A Landau-level droplet of ten bosons at L = 36 with V₀ and V₂ repulsion: bounds from smaller clusters

Ten bosons in the plane are restricted to one Landau level, with orbitals of angular momentum 0, 1, 2, … and total angular momentum L = 36, which leaves 9,418 states. A pair of relative angular momentum m (even) has the energy V_m = 1 at m = 0, 0.5 at m = 2 and 0 beyond. Bound the least interaction energy E.

Bounds are rounded outwards (lower ones down, upper ones up), the certificate's constant down, and the first term of each S(x) up. Gaps come from the printed numbers.

The energy is Σ V_m n_m, where n_m ≥ 0 is the mean number of pairs with that m, so conditions on the n_m bound it from below. The m of the 45 pairs sum to 10/2 times the part of L that isn't in the centre of mass, so Σ m n_m ≤ 10·36/2 = 180, a mean m ≤ 4. That allows n₄ = 45, so it gives only E ≥ 0.

The guiding-centre structure factor at wave number √x is a mean square. Averaged over directions, that says S(x) = 5 exp(x/2) + Σ n_m L_m(x) ≥ 0, with Laguerre's L_m. With the first term rounded up, that optimum has S(0.8) ≈ 7.46 + 45·(−0.604) ≈ −19.7. Imposing it at 19 points up to x = 5 gives 9.43, at n₀ ≈ 9.43, n₄ ≈ 29.28 and n₁₀ ≈ 6.29 (rounded afterwards). The rounded certificate is V_m ≥ 0.522 − 0.0583 m + 0.478 L_m(0.8) for m = 0, 2, …, 36, so E ≥ 45·0.522 − 0.0583·180 − 0.478·7.46 ≥ 9.43.

Clusters give another bound. Let e_k(M) be the least energy of k particles with angular momentum M. Any k of the ten have the same energy per pair as the whole, and a mean internal M ≤ 36(k − 1)/9, so the lower convex hull of e_k over all M ≤ 36 bounds that energy. Only M near the mean are listed, but the hull also takes in the others, bounded by diagonalization or by the hull for k − 1.
k = 3, mean M ≤ 8: for M = 3 to 13, e₃ ≥ 1.875, 1.5, 1.125, 0.75, 0.7499, 0.7499, 0.2078, 0.2078, 0.2078, 0, 0. The hull rests on M = 6 and 9, so E ≥ (45/3)·[(1/3)·0.75 + (2/3)·0.2078] ≥ 5.82.
k = 4, mean M ≤ 12: for M = 7 to 17, e₄ ≥ 2.5, 2, 1.9999, 1.5463, 1.4878, 1.1506, 1.1506, 0.9948, 0.9948, 0.5389, 0.5389. The hull rests on M = 12, so E ≥ (45/6)·1.1506 ≥ 8.62.
k = 5, mean M ≤ 16: for M = 11 to 21, e₅ ≥ 3.6486, 3.5615, 2.8103, 2.7419, 2.4804, 2.2958, 2.1061, 1.8667, 1.8667, 1.5881, 1.5522. The hull rests on M = 13 and 18, so E ≥ (45/10)·[(2/5)·2.8103 + (3/5)·1.8667] ≥ 10.09.

From above, the best single configuration, in the orbitals 2⁶ 6⁴ (exponents are occupations), has n₀, n₂, …, n₁₄ ≈ 12.23, 7.49, 13.74, 3.59, 5.87, 0.74, 1.35, 0 and, from all its unrounded n_m, E ≤ 15.98. Diagonalization gives 9.17, 6.89, 15.82, 6.48, 3.18, 1.79, 1.37, 0.26 and E ≤ 12.62.
bound | largest matrix | E ≥ | gap/12.62 | time
pairs | 1 | 0.00 | 100% | –
pairs and S(x) | 1 | 9.43 | 25% | 10 ms
k = 3 | 21 | 5.82 | 54% | 10 ms
k = 4 | 72 | 8.62 | 32% | 10 ms
k = 5 | 480 | 10.09 | 20% | 0.1 s

For L = 33 to 38, the best of these methods, rerun at each L, put E in [11.23, 13.81], [10.85, 13.36], [10.47, 13.04], [10.09, 12.62], [9.72, 12.48], [9.34, 12.05].